The lowest π level of charges 5 and −2 at R = 1.7, by local energies

In atomic units and in the 3D continuum, one electron has h = −∇²/2 − 5/r₁ + 2/r₂, with the two centres fixed 1.7 apart. Bound its lowest energy E with angular momentum 1 about the axis.

Final and intermediate bounds are rounded outwards (lower ones down, upper ones up), with their coefficients and those of P rounded in the safe direction. Gaps come from the printed bounds.

1. One centre. Dropping 2/r₂ leaves an atom, whose lowest level here has n = 2: E ≥ −5²/8 = −3.125.

2. Separation. Put ξ = (r₁ + r₂)/1.7, η = (r₂ − r₁)/1.7, x = (1 − η)/2 and ψ = ρe^(iφ)·(ξ + c)^σ·e^(βη − pξ)P(x), with σ = 5.1/(2p) − 2. Then hψ/ψ + 2p²/1.7² = (GP/P − f)/(2r₁r₂), where y = 1/(ξ + c),
f = σ[2pc + σ + 3 − 2(p(c² − 1) + c(σ + 1))y + (σ − 1)(c² − 1)y²] and GP = x(1 − x)(4(p² − β²)P + 4βP′ − P″) + (1 − 2x)((4β − 11.9)P − 2P′).
By Barta's inequality, P > 0 and GP ≥ P·max f prove that h, at angular momentum 1, is at least −2p²/R², with R the distance between the centres. P comes from the power series, and a polynomial is nonnegative on [0, 1] if its coefficients' running sums are. Here ρ and φ are cylindrical coordinates.
At p = 1.83, σ = 5.1/3.66 − 2 ≈ −0.60656, and c = 0.92 gives f ≤ −3.494 + 0.099y − 0.149y² ≤ −3.477 for 0 < y ≤ 1/1.92.
With β = 2.2, P = 1 has GP + 3.477P = 0.377 + 0.2356x + 5.9644x², with running sums 0.377, 0.6126, 6.577.
So E ≥ −2·1.83²/1.7² ≥ −2.31758.
At p = 1.76, σ = 5.1/3.52 − 2 ≈ −0.55114, and c = 0.9 gives f ≤ −3.095 + 0.077y − 0.162y² ≤ −3.085 for 0 < y ≤ 1/1.9.
With β = 2.5, P = 1 + 0.59x has GP + 3.085P = 0.005 + 0.14955x + 1.511936x² + 7.439664x³, with running sums 0.005, 0.15455, 1.666486, 9.10615.
So E ≥ −2·1.76²/1.7² ≥ −2.14367.
At p = 1.735, σ = 5.1/3.47 − 2 ≈ −0.53026, and c = 0.91 gives f ≤ −2.9840 + 0.1371y − 0.1394y² ≤ −2.9502 for 0 < y ≤ 1/1.91.
With β = 2, P = 1 − 0.475x − 0.235x² has GP + 2.9502P = 0.0002 + 0.002055x + 0.0478755x² + 0.976816x³ − 0.9303885x⁴, with running sums 0.0002, 0.002255, 0.0501305, 1.0269465, 0.096558.
So E ≥ −2·1.735²/1.7² ≥ −2.08321.
At p = 1.7337, σ = 5.1/3.4674 − 2 ≈ −0.52916, and c = 0.905 gives f ≤ −2.96795 + 0.11891y − 0.14643y² ≤ −2.94380 for 0 < y ≤ 1/1.905.
With β = 1.8, P = 1 − 0.8781x + 0.0283x² + 0.0391x³ has GP + 2.94380P = 0.00046198x − 0.000163009556x² + 0.488771385664x³ − 0.487141082192x⁴ + 0.036642066084x⁵, with running sums 0, 0.00046198, 0.000298970444, 0.489070356108, 0.001929273916, 0.03857134.
So E ≥ −2·1.7337²/1.7² ≥ −2.08009.

3. A trial state. Take ρe^(iφ)·e^(−1.92ξ)Y with Y = 1 + 2.7η + 4η² + 2.6η³. The volume element is (ξ² − η²)dξ dη. So for charges Z₁ and Z₂ and a decay rate w in ξ, ⟨h⟩ = 2⟨w²(ξ² − 1) + (1 − η²)Y′²/Y² − R(Z₁ + Z₂)ξ − R(Z₁ − Z₂)η⟩/(R²⟨ξ² − η²⟩), with separate averages over ξ and η. The prefactor is harmonic, so it only changes the weights. The weight (ξ² − 1)e^(−3.84ξ) on ξ > 1 gives ⟨ξ⟩ = 6097/3872 and ⟨ξ²⟩ ≈ 2.640248. Also
Y² = 1 + 5.4η + 15.29η² + 26.8η³ + 30.04η⁴ + 20.8η⁵ + 6.76η⁶ and (1 − η²)Y′² = 7.29 + 43.2η + 98.83η² + 81.6η³ − 45.28η⁴ − 124.8η⁵ − 60.84η⁶.
The weight (1 − η²)Y² has mean 2921/630 on |η| < 1, and gives ⟨η⟩ = 9172/14605, ⟨η²⟩ ≈ 0.4523370 and ⟨(1 − η²)Y′²/Y²⟩ ≈ 2.915659. So
⟨h⟩ ≈ 2(1.92²·1.640248 + 2.915659 − 5.1·1.574638 − 11.9·0.6280041)/(1.7²(2.640248 − 0.4523370)), and ⟨h⟩ ≤ −2.06913.

Result: −2.08009 ≤ E ≤ −2.06913. Relative to the trial state's total binding, 2.06913, the gaps are 51.0% (one centre), 12.0% (P of degree 0), 3.6% (P of degree 1), 0.68% (P of degree 2) and 0.53% (P of degree 3). Numerical separation gives −2.07750 (uncertified), 0.00259 above the lower bound and 0.00837 below the upper. At p = 1.7337, the best functions of ξ and η would have max f ≈ −2.944336 and min GP/P ≈ −2.936246 (uncertified), where the proof has −2.94380 for both.
With the centres' own energy −10/1.7, the total lies between −7.96245 and −7.95148, at least 4.82648 below the separated limit −25/8.

Second case. One electron has h = −∇²/2 − 5/r₁ + 2/r₂, with the two centres fixed 2.6 apart.

1. One centre. As in the last case.

2. Separation. Put ξ = (r₁ + r₂)/2.6, η = (r₂ − r₁)/2.6, x = (1 − η)/2 and ψ = ρe^(iφ)·(ξ + c)^σ·e^(βη − pξ)P(x), with σ = 7.8/(2p) − 2. Then hψ/ψ + 2p²/2.6² = (GP/P − f)/(2r₁r₂), where y = 1/(ξ + c),
f = σ[2pc + σ + 3 − 2(p(c² − 1) + c(σ + 1))y + (σ − 1)(c² − 1)y²] and GP = x(1 − x)(4(p² − β²)P + 4βP′ − P″) + (1 − 2x)((4β − 18.2)P − 2P′).
At p = 2.9, σ = 7.8/5.8 − 2 ≈ −0.65517, and c = 0.95 gives f ≤ −5.146 + 0.059y − 0.105y² ≤ −5.137 for 0 < y ≤ 1/1.95.
With β = 3.3, P = 1 has GP + 5.137P = 0.137 + 0.08x + 9.92x², with running sums 0.137, 0.217, 10.137.
So E ≥ −2·2.9²/2.6² = −841/338 ≥ −2.48817.
At p = 2.851, σ = 7.8/5.702 − 2 ≈ −0.63206, and c = 0.95 gives f ≤ −4.9204 + 0.0905y − 0.1005y² ≤ −4.9000 for 0 < y ≤ 1/1.95.
With β = 2.9, P = 1 − 0.85x has GP + 4.9000P = 0.257804x + 0.7253126x² − 0.9581166x³, with running sums 0, 0.257804, 0.9831166, 0.025.
So E ≥ −2·2.851²/2.6² ≥ −2.40480.
At p = 2.846, σ = 7.8/5.692 − 2 ≈ −0.62966, and c = 0.95 gives f ≤ −4.8973 + 0.0937y − 0.1000y² ≤ −4.8753 for 0 < y ≤ 1/1.95.
With β = 3, P = 1 − 0.663x − 0.155x² has GP + 4.8753P = 0.0013 − 0.0008599x + 0.658817668x² − 0.031377088x³ − 0.55817608x⁴, with running sums 0.0013, 0.0004401, 0.659257768, 0.62788068, 0.0697046.
So E ≥ −2·2.846²/2.6² ≥ −2.39637.
At p = 2.844, σ = 7.8/5.688 − 2 ≈ −0.62869, and c = 0.95 gives f ≤ −4.8880 + 0.0949y − 0.0998y² ≤ −4.8654 for 0 < y ≤ 1/1.95.
With β = 3.2, P = 1 − 0.268x − 0.361x² − 0.101x³ has GP + 4.8654P = 0.0014 + 0.0002168x + 0.002630408x² + 0.500813608x³ + 0.54986944x⁴ − 0.869272256x⁵, with running sums 0.0014, 0.0016168, 0.004247208, 0.505060816, 1.054930256, 0.185658.
So E ≥ −2·2.844²/2.6² ≥ −2.39300.

3. A trial state. Take ρe^(iφ)·e^(−3.1ξ)Y with Y = 1 + 3η + 6η² + 11η³ + 8η⁴. The weight (ξ² − 1)e^(−6.2ξ) on ξ > 1 gives ⟨ξ⟩ = 1501/1116 and ⟨ξ²⟩ = 16154/8649. Also
Y² = 1 + 6η + 21η² + 58η³ + 118η⁴ + 180η⁵ + 217η⁶ + 176η⁷ + 64η⁸ and (1 − η²)Y′² = 9 + 72η + 333η² + 912η³ + 1515η⁴ + 1128η⁵ − 833η⁶ − 2112η⁷ − 1024η⁸.
The weight (1 − η²)Y² has mean 21242/1155 on |η| < 1, and gives ⟨η⟩ = 23188/31863, ⟨η²⟩ ≈ 0.5632166 and ⟨(1 − η²)Y′²/Y²⟩ = 8192/1677. So
⟨h⟩ ≈ 2(3.1²·0.86773 + 4.884914 − 7.8·1.344982 − 18.2·0.7277406)/(2.6²(1.867730 − 0.5632166)), and ⟨h⟩ ≤ −2.38406.

Result: −2.39300 ≤ E ≤ −2.38406. Relative to the trial state's total binding, 2.38406, the gaps are 31.1% (one centre), 4.4% (P of degree 0), 0.87% (P of degree 1), 0.52% (P of degree 2) and 0.37% (P of degree 3). Numerical separation gives −2.39154 (uncertified). At p = 2.844, the best functions of ξ and η would have max f ≈ −4.86578 and min GP/P ≈ −4.85938 (uncertified), where the proof has −4.8654 for both.
With the centres' own energy −10/2.6, the total lies between −6.23916 and −6.23021, at least 3.10521 below the separated limit −25/8.